Counting the levels of SiH¹⁴⁺ under −32/9 at R = 3

An electron in ℝ³ has H = −½Δ − 14/r_A − 1/r_B in atomic units, with A and B fixed 3 apart. How many states, not counting spin, lie below E = −32/9?

Intervals for energies are rounded outwards (lower ends down, upper ends up). The percentage comes from the printed numbers.

The united atom, of charge 15, has n < 45/8 there, or 1 + 4 + 9 + 16 + 25 = 55 states. The classical phase space holds 55.6. None of this is a proof.

With ξ = (r_A+r_B)/3, η = (r_B−r_A)/3 and axial angular momentum ±m, 2r_Ar_B(H + 32/9) splits into
X = −∂(ξ²−1)∂ + m²/(ξ²−1) + 16(ξ²−1) − 45ξ and Y = −∂(1−η²)∂ + m²/(1−η²) + 16(1−η²) − 39η.
Its positive prefactor keeps the number of negative directions, so each pair of eigenvalues with αᵢ + βⱼ < 0 is one level under −32/9, whose united-atom name has l = j+m and n = i+l+1. On Laguerre and Legendre series X and Y are diagonal plus squares. Dropping all squares gives αᵢ ≥ 8(2i+m+1) − m²/4 − 71.015625 and βⱼ ≥ l(l+1) − 39. Keeping the squares among the first N and L coefficients raises these floors, and setting the other coefficients to zero gives ceilings. That brackets the number of levels at each m:
N | L | m=0 | m=1 | m=2 | m=3 | m=4 | m≥5 | states | time
0 | 0 | 0–48 | 0–38 | 0–26 | 0–19 | 0–13 | 0–10 | 0–260 | 1 ms
2 | 3 | 5–39 | 5–30 | 3–19 | 2–12 | 1–5 | 0–1 | 27–173 | 9 ms
3 | 5 | 9–32 | 8–19 | 6–10 | 3–4 | 1 | 0 | 45–100 | 10 ms
4 | 7 | 14–22 | 10–12 | 6 | 3 | 1 | 0 | 54–66 | 10 ms
5 | 9 | 15–17 | 10 | 6 | 3 | 1 | 0 | 55–57 | 20 ms
6 | 12 | 15 | 10 | 6 | 3 | 1 | 0 | 55 | 20 ms

Here are the eigenvalues, each certified to a unit in its last place, and the last β with which each α has a negative sum. All of them grow with m, so the first empty m ends the list.
m = 0: α = −44.0, −34.3, −19.8, −1.9, 19.0, 42.3, …; β = −27.8, −6.5, 12.0, 27.1, 37.3, 44.3, …. −44.0 pairs up to 37.3 (1sσ to 5gσ); −34.3 pairs up to 27.1 (2sσ to 5fσ); −19.8 pairs up to 12.0 (3sσ to 5dσ); −1.9 pairs up to −6.5 (4sσ, 5pσ); 19.0 pairs up to −27.8 (5sσ).
m = 1: α = −41.2, −28.2, −11.8, 7.8, 29.9, …; β = −16.4, 3.6, 20.6, 33.9, 43.8, …. −41.2 pairs up to 33.9 (2pπ to 5gπ); −28.2 pairs up to 20.6 (3pπ to 5fπ); −11.8 pairs up to 3.6 (4pπ, 5dπ); 7.8 pairs up to −16.4 (5pπ).
m = 2: α = −37.5, −22.2, −3.9, 17.2, …; β = −4.6, 14.2, 29.8, 42.4, …. −37.5 pairs up to 29.8 (3dδ to 5gδ); −22.2 pairs up to 14.2 (4dδ, 5fδ); −3.9 pairs up to −4.6 (5dδ).
m = 3: α = −33.4, −16.0, 3.9, …; β = 7.7, 25.3, 40.2, …. −33.4 pairs up to 25.3 (4fφ, 5gφ); −16.0 pairs up to 7.7 (5fφ).
m = 4: α = −28.9, −9.8, …; β = 20.5, 37.4, …. −28.9 pairs up to 20.5 (5gγ).
m = 5: α = −24.2, …; β = 34.2, …. No sum is negative.
That makes exactly 15 + 2×(10 + 6 + 3 + 1) = 55 states.

The last level in is 5sσ, in [−4.116, −4.115], and the first out is 6hσ, in [−3.517, −3.516]. Phase space was 1.1% too high.

At R = 1.5, X's last terms become 4(ξ²−1) − 22.5ξ, and Y's 4(1−η²) − 19.5η.
m = 0: α = −30.6, −23.0, −15.9, −5.9, 6.5, 21.0, …; β = −12.7, 0.1, 10.6, 18.1, 24.5, 33.6, …. −30.6 pairs up to 24.5 (1sσ to 5gσ); −23.0 pairs up to 18.1 (2sσ to 5fσ); −15.9 pairs up to 10.6 (3sσ to 5dσ); −5.9 pairs up to 0.1 (4sσ, 5pσ); 6.5 pairs up to −12.7 (5sσ).
m = 1: α = −30.2, −21.3, −11.9, −0.5, 13.1, …; β = −5.6, 6.2, 15.8, 24.1, 33.5, …. −30.2 pairs up to 24.1 (2pπ to 5gπ); −21.3 pairs up to 15.8 (3pπ to 5fπ); −11.9 pairs up to 6.2 (4pπ, 5dπ); −0.5 pairs up to −5.6 (5pπ).
m = 2: α = −29.4, −19.2, −8.1, 4.7, …; β = 2.1, 13.3, 23.1, 33.2, …. −29.4 pairs up to 23.1 (3dδ to 5gδ); −19.2 pairs up to 13.3 (4dδ, 5fδ); −8.1 pairs up to 2.1 (5dδ).
m = 3: α = −28.3, −16.8, −4.4, …; β = 10.6, 21.7, 32.7, …. −28.3 pairs up to 21.7 (4fφ, 5gφ); −16.8 pairs up to 10.6 (5fφ).
m = 4: α = −27.0, −14.3, …; β = 20.2, 32.0, …. −27.0 pairs up to 20.2 (5gγ).
m = 5: α = −25.4, …; β = 31.2, …. No sum is negative.
That makes exactly 15 + 2×(10 + 6 + 3 + 1) = 55 states.

At R = 6, X's last terms become 64(ξ²−1) − 90ξ, and Y's 64(1−η²) − 78η.
m = 0: α = −79.5, −54.8, −25.2, 8.3, 45.3, 85.3, …; β = −58.5, −20.9, 13.3, 43.7, 69.3, 85.1, …. −79.5 pairs up to 69.3 (1sσ to 5gσ); −54.8 pairs up to 43.7 (2sσ to 5fσ); −25.2 pairs up to 13.3 (3sσ to 5dσ); 8.3 pairs up to −20.9 (4sσ, 5pσ); 45.3 pairs up to −58.5 (5sσ).
m = 1: α = −68.5, −41.1, −9.4, 25.9, 64.4, …; β = −38.9, −2.9, 29.6, 57.8, 80.4, …. −68.5 pairs up to 57.8 (2pπ to 5gπ); −41.1 pairs up to 29.6 (3pπ to 5fπ); −9.4 pairs up to −2.9 (4pπ, 5dπ); 25.9 pairs up to −38.9 (5pπ).
m = 2: α = −57.1, −27.3, 6.4, 43.4, …; β = −19.0, 15.3, 45.9, 71.9, …. −57.1 pairs up to 45.9 (3dδ to 5gδ); −27.3 pairs up to 15.3 (4dδ, 5fδ); 6.4 pairs up to −19.0 (5dδ).
m = 3: α = −45.5, −13.4, 22.1, …; β = 1.1, 33.8, 62.5, …. −45.5 pairs up to 33.8 (4fφ, 5gφ); −13.4 pairs up to 1.1 (5fφ).
m = 4: α = −33.6, 0.5, …; β = 21.5, 52.5, …. −33.6 pairs up to 21.5 (5gγ).
m = 5: α = −21.5, …; β = 42.2, …. No sum is negative.
That makes exactly 15 + 2×(10 + 6 + 3 + 1) = 55 states.